Electron capture from hydrogen (n = 3) into F⁸⁺ (n = 19)

An electron in ℝ³ has H = −½Δ − 9/r_A − 1/r_B in atomic units, with A and B fixed R apart. In ξ = (r_A+r_B)/R and η = (r_B−r_A)/R, the level 20xσ of FH⁹⁺ has axial angular momentum m = 0, one node in ξ and 18 nodes in η, and 21yσ has one more in η (the names are those of the united atom). How close do their energies E come for 120 ≤ R ≤ 150?

Bounds are rounded outwards (lower ones down, upper ones up). Percentages and the tables' bounds on the gap come from the printed numbers.

A's n = 19 parabolic state with n₁ = 1, n₂ = 17 has E ≈ −0.1122 − 1/R − 152/(3R²) − 2621/R³, and B's n = 3 state with n₂ = 1 has E ≈ −1/18 − 9/R + 324/R³. To order 1/R these uncertified curves meet at 8/(184/3249) = 141, and with all their terms at 131. Their combinations have 17 + 1 = 18 or 19 nodes in η.

With E = −2p²/R², 2r_Ar_B(H−E) is the sum of X = −∂(ξ²−1)∂ + p²(ξ²−1) − 10Rξ on ξ > 1 and Y = −∂(1−η²)∂ + p²(1−η²) − 8Rη on |η| < 1. Both levels use X's second eigenvalue α, with Y's 19th or 20th β. Those never coincide, so 20xσ and 21yσ can't cross. As α + β grows with p and vanishes at a level, the level is above a trial energy exactly when α + β > 0 there. On Laguerre and Legendre series, X and Y are diagonal plus a sum of squares. Dropping the squares beyond a cut gives exact floors under α and β, and zeroing the coefficients beyond it gives ceilings.
At R = 129.7965 and p = 32.4491, 20xσ has α ≤ −1167.775 and β ≤ 1167.771, so α + β ≤ −0.004, and 21yσ has α ≥ −1167.7754 and β ≥ 1167.7778, so α + β ≥ 0.0024. In Y, 1053(1−η²) − 1038η crests at η = −0.49 with the value 1308.8, 141.0 above 20xσ's β ≈ 1167.8, so the electron has to tunnel from B to A.

At 129.7965, cuts at N Laguerre and L Legendre terms give:
N | L | 20xσ | 21yσ | apart by at least | time
5 | 50 | [−0.12547, −0.12499] | [−0.12514, −0.12485] | overlap | 50 ms
5 | 54 | [−0.12514, −0.12499] | [−0.12505, −0.12499] | overlap | 60 ms
6 | 54 | [−0.1250059, −0.1250003] | [−0.1250017, −0.1249980] | overlap | 60 ms
6 | 58 | [−0.1250023, −0.1250007] | [−0.1250002, −0.1249991] | 0.0000005 | 60 ms
7 | 58 | [−0.12500087, −0.12500082] | [−0.12499923, −0.12499919] | 0.00000159 | 60 ms
8 | 62 | [−0.12500084, −0.12500083] | [−0.12499920, −0.12499919] | 0.00000163 | 60 ms

From 120 to 150 the two trade places. The last column has each one's probability (uncertified) of being on B's side of the crest in Y's potential.
R | 20xσ | 21yσ | gap ≤ | on B
120 | [−0.1308, −0.1307] | [−0.1270, −0.1269] | 0.0039 | >0.99, <0.01
129.785 | [−0.1250064, −0.1250063] | [−0.1250018, −0.1250017] | 4.7×10⁻⁶ | 0.97, 0.03
129.793 | [−0.1250024, −0.1250023] | [−0.1250003, −0.1250002] | 2.2×10⁻⁶ | 0.81, 0.19
129.7965 | [−0.125000833, −0.125000832] | [−0.124999195, −0.124999194] | 1.64×10⁻⁶ | 0.50, 0.50
129.8 | [−0.1249999, −0.1249998] | [−0.1249978, −0.1249977] | 2.2×10⁻⁶ | 0.19, 0.81
129.805 | [−0.1249988, −0.1249987] | [−0.1249953, −0.1249952] | 3.6×10⁻⁶ | 0.06, 0.94
150 | [−0.1224, −0.1223] | [−0.1157, −0.1156] | 0.0068 | <0.01, >0.99

A table says nothing between its rows, but the product RE falls as R grows, by the virial theorem. So on a stretch [x, y] the gap is at least (y × 21yσ's floor at y − x × 20xσ's ceiling at x)/y. For instance,
on [142.5, 150], (142.5×0.1231 − 150×0.1157)/150 ≥ 0.00124;
on [137.8, 142.5], (137.8×0.1237 − 142.5×0.1188)/142.5 ≥ 0.000820;
on [134.9, 137.8], (134.9×0.1241 − 137.8×0.121)/137.8 ≥ 0.000488;
on [129.79723, 129.7981], (129.79723×0.12500058 − 129.7981×0.12499858)/129.7981 ≥ 1.16×10⁻⁶;
on [129.79641, 129.79723], (129.79641×0.12500086 − 129.79723×0.12499893)/129.79723 ≥ 1.14×10⁻⁶;
on [129.79557, 129.79641], (129.79557×0.12500118 − 129.79641×0.12499923)/129.79641 ≥ 1.14×10⁻⁶;
on [123.1, 125.8], (123.1×0.1288 − 125.8×0.1258)/125.8 ≥ 0.000235;
on [120, 123.1], (120×0.1307 − 123.1×0.1263)/123.1 ≥ 0.00110.
44 stretches prove a gap of at least 1.00×10⁻⁶, 63 stretches (6.6 s) prove 1.50×10⁻⁶, and 103 stretches (8.5 s) prove 1.61×10⁻⁶. So the least gap is in [1.61×10⁻⁶, 1.64×10⁻⁶], which fixes it to 1.9%; its top end is 0.0030% of hydrogen's n = 3 binding energy.

The slopes of the two series differ by 8/R² − 101/R³ − 8834/R⁴ = 0.000396 at R = 130. With that, Landau–Zener theory (no bound) gives even odds of capture in one passage at the radial speed π(1.64×10⁻⁶)²/(2 ln 2 × 0.000396) = 1.5×10⁻⁸.